Casimir bounds for Mn₇ as a 7-site fragment of the face-centred cubic lattice

Site 1 is Mn³⁺ (s = 2); sites 2, 4, 6, 7 are Mn²⁺ (s = 5/2); sites 3, 5 are Mn⁴⁺ (s = 3/2). H = Σ J Sᵢ·Sⱼ over 12 bonds (model values, cm⁻¹):
J = 40 on 3–5
J = 4 on 2–3, 2–5, 3–7, 5–7
J = −4 on 1–4
J = 1 on 2–4, 2–6, 2–7, 4–6, 4–7, 6–7
Bound E₀, the lowest of its 103,680 energies, by splitting H into solvable pieces.

Bounds are rounded outwards (lower ones down, upper ones up). Gaps, the slack and its shares come from the printed numbers.

If H is a sum of pieces, E₀ is at least the sum of their lowest eigenvalues. S(A) sums the spins on the sites A, so S(A)² = Σ s(s+1) + 2Σ Sᵢ·Sⱼ. Two such spins of sizes a and b, coupled to c (written a ⊗ b → c), have S(A)·S(B) = [c(c+1) − a(a+1) − b(b+1)]/2. Images are under the 4 symmetries generated by (3 5) and (2 7).

Minimizing each bond, E₀ ≥ −4×2×(5/2) − 4×4×(3/2)×(5/2 + 1) − 6×(5/2)×(5/2 + 1) − 40×(3/2)×(3/2 + 1) = −306.5. That would need S₂·S(3…7) = −2×5.25 − 3×8.75 = −36.75, below its minimum −28.75.

A star is a site with some of its neighbours. A linear program shares the couplings among stars:
  0.5 S₂·S(4,6,7) ≥ −0.5×(5/2)×(15/2 + 1) = −10.625; likewise S₇·S(2,4,6)
  0.5 S₄·S(2,6,7) ≥ −0.5×(5/2)×(15/2 + 1) = −10.625
  0.5 S₆·S(2,4,7) ≥ −0.5×(5/2)×(15/2 + 1) = −10.625
  4 S₃·S(2,5) ≥ −4×(3/2)×(4 + 1) = −30; likewise S₃·S(5,7), S₅·S(2,3) and S₅·S(3,7)
  −4 S₁·S₄ ≥ −4×2×(5/2) = −20
  24 S₃·S₅ ≥ −24×(3/2)×(3/2 + 1) = −90
Pairs in several pieces get their full J: 2×0.5 = 1 on 2–4, 2–6, 2–7, 4–6; 24 + 4×4 = 40 on 3–5 (and pairs equivalent by symmetry). So E₀ ≥ −2×10.625 − 10.625 − 10.625 − 4×30 − 20 − 90 = −272.5. No weights do better: ⟨Sᵢ·Sⱼ⟩ = 5 on 1–4; −3.75 on 2–3, 2–5, 3–5, 3–7, 5–7; −6.25 on 2–4, 2–6, 4–7, 6–7; −8.75 on 2–7, 4–6 obeys all such inequalities at this energy. But it makes S(2,4,6,7)² = 35 + 2×(−4×6.25 − 2×8.75) = −50, below its minimum 0.

Adding triangles and tetrahedra:
  0.5 S(2,4,6,7)² ≥ 0
  2 S(2,3,5)² ≥ 2×(1/2)×(3/2) = 1.5; likewise S(3,5,7)²
  −4 S₁·S₄ ≥ −4×2×(5/2) = −20
  32 S₃·S₅ ≥ −32×(3/2)×(3/2 + 1) = −120
Pairs in several pieces get their full J: 32 + 2×4 = 40 on 3–5 (and pairs equivalent by symmetry). Subtract the squares' s(s+1) terms, 6×8.75 + 8×3.75 = 82.5. So E₀ ≥ 2×1.5 − 20 − 120 − 82.5 = −219.5. Bicliques such as S(2,7)·S(3,4,5,6) gain nothing.

S(A)², S(B)² and S(A)·S(B) commute, so mixed pieces are solvable too, bonded or not:
  0.5 S(2,4,6,7)² ≥ 0
  4 S(2,7)·S(3,5) + 20 S(3,5)² is least at 5 ⊗ 0 → 5: 4×0 + 20×0 = 0
  −4 S₁·S₄ ≥ −4×2×(5/2) = −20
Subtract the squares' s(s+1) terms, 2×8.75 + 40×3.75 = 167.5. So E₀ ≥ −20 − 167.5 = −187.5.

Any state's mean energy bounds E₀ from above. A collinear state with 2, 3, 6 down frustrates 2–3, 2–6, 4–7, 5–7 and gives −90 − 20 − 2×15 − 4×6.25 + 2×6.25 + 2×15 = −122.5. In a coupled state Sᵢ acts as gᵢS(A) (projection theorem), with g = 1 at first. Joining A to B adds the energy K times the product S(A)·S(B), where K = Σ J gᵢgⱼ over the bonds between them:
  Align S(1,4) to 9/2: g = 4/9 for s = 2 and 5/9 for s = 5/2, inner bonds −4×5 = −20.
  S₆ with S₇, 5/2 ⊗ 5/2 → 0: product (0 − 8.75 − 8.75)/2 = −8.75, K = 1, energy −8.75.
  S₃ with S₅, 3/2 ⊗ 3/2 → 0: product (0 − 3.75 − 3.75)/2 = −3.75, K = 40, energy −150.
  S(1,4) with S₂, 9/2 ⊗ 5/2 → 2: product (6 − 24.75 − 8.75)/2 = −13.75, K = 1×(5/9) = 5/9, energy −275/36.
So E₀ ≤ −20 − 8.75 − 150 − 275/36 = −3355/18, with S = 2 carried by S(1,2,4).

method | certified E₀ | relative gap to −186.465
12 bonds | ≥ −306.50 | 64%
+ 75 stars | ≥ −272.50 | 46%
+ 10 triangles and tetrahedra | ≥ −219.50 | 18%
+ 15 bicliques | ≥ −219.50 | 18%
3 pieces as above | ≥ −187.50 | 0.56%
SDP, ⟨O†O⟩ ≥ 0 for O linear in the spins (12 moments, <0.1 s) | ≥ −203.49 | 9.1%
SDP, O quadratic (111 moments, <0.1 s) | ≥ −186.66 | 0.10%
collinear | ≤ −122.50 | 34%
coupled | ≤ −186.388 | 0.041%
matrix-product state (24 multiplets kept, S = 2, 2 s) | ≤ −186.465 | 0

Uncertified ⟨Sᵢ·Sⱼ⟩, averaged over images, in the matrix-product state (coupled state in brackets): 4.98 (5.00) on 1–4, 0.00 (0.00) on 2–3, −0.53 (−3.82) on 2–4, −0.60 (−4.38) on 2–6, −7.55 (0.00) on 2–7, −3.75 (−3.75) on 3–5, −6.72 (0.00) on 4–6. The last split's slack, −186.465 + 187.5 = 1.035, divides among its pieces by how far their means in that state (from unrounded correlations) exceed their minima:
piece | mean | minimum | share with images
0.5 S(2,4,6,7)² | 0.966 | 0 | 93%
−4 S₁·S₄ | −19.931 | −20 | 7%
4 S(2,7)·S(3,5) + 20 S(3,5)² | 0 | 0 | 0%